The scattering parameter of the potential e^(−r²) − e^(−4r²) in the d wave, bounded by its Born series

In the continuum in three dimensions, H = −∇² + g v(r) (ħ = 1, mass ½), with v(r) = e^(−r²) − e^(−4r²). At zero energy and ℓ = 2 the radial function R approaches r² − a/r³. How tightly do N Born terms confine a at g = 100 and g = −24, and what changes with ℓ = 3?

Bounds are rounded outwards (lower ones down, upper ones up), as is the limit on the eigenvalues x, but coefficients in formulas go to the nearest. Percentages, except shares of μ, come from the printed numbers.

In the Born series a = m₀g − m₁g² + m₂g³ − …, each order inserts v and the zero-energy Green function min(r, s)²/(5 max(r, s)³) once more. Piecewise Taylor polynomials enclose these nested integrals in 0.4 s:

m₀ = ∫ r⁶ v dr/5 = 381√π/2048 ≈ 0.3297387
m₁ ≈ 0.005589135, m₂ ≈ 0.0001526342, m₃ ≈ 4.713744×10⁻⁶, m₄ ≈ 1.515876×10⁻⁷, m₅ ≈ 4.947399×10⁻⁹, m₆ ≈ 1.623875×10⁻¹⁰

These are moments of a positive measure μ on the eigenvalues x of the Birman–Schwinger kernel K = √v (−∇²)⁻¹ √v, and a = ∫ g dμ/(1 + gx). Here Tr K = 3/40 = 0.075 and Tr K² ≈ 0.0013530, which exceeds each x², so 0 < x < 1/27. For g > −27, Jensen's inequality for dμ shows that 0.329739g/(1 + 0.0169502g) is below a for repulsion and above it for attraction. For x dμ it gives a ≤ 0.329739g − 0.00558913g²/(1 + 0.0273091g). For (1 − 27x)dμ, whose mean is (m₁ − 27m₂)/(m₀ − 27m₁) ≈ 0.00820887, it gives a ≥ 0.229755g/(1 + 0.00820887g) + 0.0999839g/(1 + g/27). With m₀m₂ − m₁² ≈ 0.000019091, m₀m₃ − m₁m₂ ≈ 7.0121×10⁻⁷ and m₁m₃ − m₂² ≈ 3.0485×10⁻⁹, the two-point Gauss rule sharpens the first formula to (0.329739g + 0.00652214g²)/(1 + 0.0367299g + 0.000159685g²). Decimals are shown rounded, while these formulas, the Born sums and the bounds use unrounded ones. The tables use such rules for N moments, fixing nodes at the ends of the range as needed (Radau, Lobatto), and gaps are relative to a as found by direct integration.

At g = 100 the series diverges, its radius being below m₀/m₁ ≈ 59.00:
N | Born sum | lower | upper | gap
1 | 32.97 | 7.0 | 33.0 | 162%
2 | −22.92 | 12.2 | 21.1 | 55%
3 | 129.7 | 14.7 | 18.0 | 21%
4 | −341.7 | 15.66 | 16.86 | 7.5%
5 | 1174 | 15.84 | 16.22 | 2.4%
6 | −3773 | 16.060 | 16.164 | 0.65%
7 | 12470 | 16.068 | 16.0877 | 0.12%
Direct integration (uncertified) gives 16.0830, so the upper bound has 65% of the slack at N = 4.

At g = −24 the sector has no bound state, since 24 < 27:
N | Born sum | lower | upper | gap
1 | −7.914 | −71.3 | −7.9 | 309%
2 | −11.13 | −36.9 | −13.3 | 115%
3 | −13.24 | −28.5 | −17.2 | 55%
4 | −14.81 | −25.4 | −19.75 | 28%
5 | −16.01 | −22.8 | −20.38 | 12%
6 | −16.96 | −21.12 | −20.500 | 3.0%
7 | −17.70 | −20.582 | −20.51073 | 0.35%
Direct integration (uncertified) gives −20.51163, so the four-term sum misses by 28% and the Gauss rule by 3.7%.

With ℓ = 3, R approaches r³ − a/r⁴:
m₀ = ∫ r⁸ v dr/7 = 7665√π/16384 ≈ 0.8292150
m₁ ≈ 0.005141856, m₂ ≈ 0.00006781886, m₃ ≈ 1.116698×10⁻⁶
Now Tr K = 3/56 ≈ 0.053571 and Tr K² ≈ 0.00051361, so 0 < x < 1/44. For g > −44, 0.715662g/(1 + 0.00357864g) + 0.113553g/(1 + g/44) ≤ a ≤ 0.829215g − 0.00514186g²/(1 + 0.0131896g). At g = 100 that is 56.1 ≤ a ≤ 60.8, around the integrated 58.41, a gap of 8.0% instead of 21%. The Gauss rule (0.829215g + 0.0109224g²)/(1 + 0.0193729g + 0.0000383419g²) gives a ≥ 57.86. Numerically, the largest x is 1/52.24 instead of 1/30.35, and its share of μ 17% instead of 38%.